A two-dimensional donor in a magnetic field: moment bounds

In effective atomic units H = ½(p + A)² − 1/r in the continuum plane, with A_φ = r and no spin. Enclose E, the lowest level that goes as e^(imφ) with m = −4.

Bounds are rounded outwards (lower ones down, upper ones up). Gaps and percentages come from the printed numbers.

The radial potential is 8/r² − 1/r − 4 + ½r². Without the charge, the lowest radial function is g = r⁴ exp(−½r²), at 1. Write E = 1 − b. Then b > 0, and dropping the r² term gives b ≤ 407/81.

The true radial function ψ is positive, so μⱼ = ∫rʲgψ dr are moments of a positive measure. Testing the equation against rʲg gives (b + j)μⱼ₊₁ = μⱼ + ½j(j + 8)μⱼ₋₁. From μ₀ = 1,
  μ₁ = 1/b
  μ₂ = (μ₁ + (9/2)μ₀)/(b + 1) = (2 + 9b)/[2b(1 + b)]
  μ₃ = (μ₂ + 10μ₁)/(b + 2) = (22 + 29b)/[2b(1 + b)(2 + b)]
  μ₄ = (μ₃ + (33/2)μ₂)/(b + 3) = (176 + 718b + 297b²)/[4b(1 + b)(2 + b)(3 + b)]
  μ₅ = (μ₄ + 24μ₃)/(b + 4) = (3344 + 5950b + 1689b²)/[4b(1 + b)(2 + b)(3 + b)(4 + b)]
  μ₆ = (μ₅ + (65/2)μ₄)/(b + 5) = (52448 + 210020b + 127268b² + 19305b³)/[8b(1 + b)(2 + b)(3 + b)(4 + b)(5 + b)]

So every Hankel determinant of the moments is positive. Each is cleared of positive factors here, and solved within the interval left so far.
  μ₀μ₂ − μ₁²: −2 + 9b² > 0, so b ≥ 0.47140.
  μ₁μ₃ − μ₂²: 36 + 26b − 140b² − 81b³ > 0, so b ≤ 0.52148.
  3×3, from μ₀ to μ₄: 128 − 88b − 1620b² − 624b³ + 4278b⁴ + 4127b⁵ + 972b⁶ > 0, so b ≥ 0.49067.
  3×3, from μ₁ to μ₅: 39776 + 150240b + 93016b² − 415848b³ − 996780b⁴ − 826918b⁵ − 286511b⁶ − 34992b⁷ > 0, so b ≤ 0.49216.
  4×4, from μ₀ to μ₆: 3466496 + 31616512b + 57547072b² − 155218240b³ − 600084384b⁴ − 382736896b⁵ + 868819832b⁶ + 1828100696b⁷ + 1541178432b⁸ + 712217892b⁹ + 187803231b¹⁰ + 26446428b¹¹ + 1539648b¹² > 0, so b ≥ 0.49138.

To illustrate, take b a little off the final result. At b = 0.488, μ₁ to μ₄ are 2.04918, 4.40133, 10.0053 and 23.6890, and the matrix from μ₀ has pivots 1.00, 0.202 and −0.49. At b = 0.495, μ₁ to μ₅ are 2.020202, 4.361339, 9.845034, 23.40690 and 57.77257, and the matrix from μ₁ has pivots 2.02, 0.430 and −1.0. So both are excluded.

Exact root isolation continues this, with abs(b) taken at the last upper bound:
last moment | degree in b | b ≥ | b ≤ | gap/abs(b) | seconds
μ₂ | 2 | 0.4 | 5.1 | 9.6 | <0.001
μ₃ | 3 | 0.471 | 0.522 | 0.10 | 0.001
μ₄ | 6 | 0.490 | 0.522 | 0.065 | 0.002
μ₅ | 7 | 0.4906 | 0.4922 | 0.0033 | 0.002
μ₆ | 12 | 0.49138 | 0.49216 | 0.0016 | 0.007
μ₇ | 14 | 0.491380 | 0.491438 | 1.2e-4 | 0.009
μ₈ | 20 | 0.491409 | 0.491438 | 5.9e-5 | 0.01
μ₉ | 22 | 0.4914096 | 0.4914122 | 5.3e-6 | 0.01
μ₁₀ | 30 | 0.4914110 | 0.4914122 | 2.4e-6 | 0.03
μ₁₁ | 33 | 0.49141100 | 0.49141113 | 2.6e-7 | 0.04
So 0.50858887 ≤ E ≤ 0.50858900. First-order theory gives b ≈ Γ(9/2)/Γ(5) ≈ 0.48466, which understates the binding by 1.4%.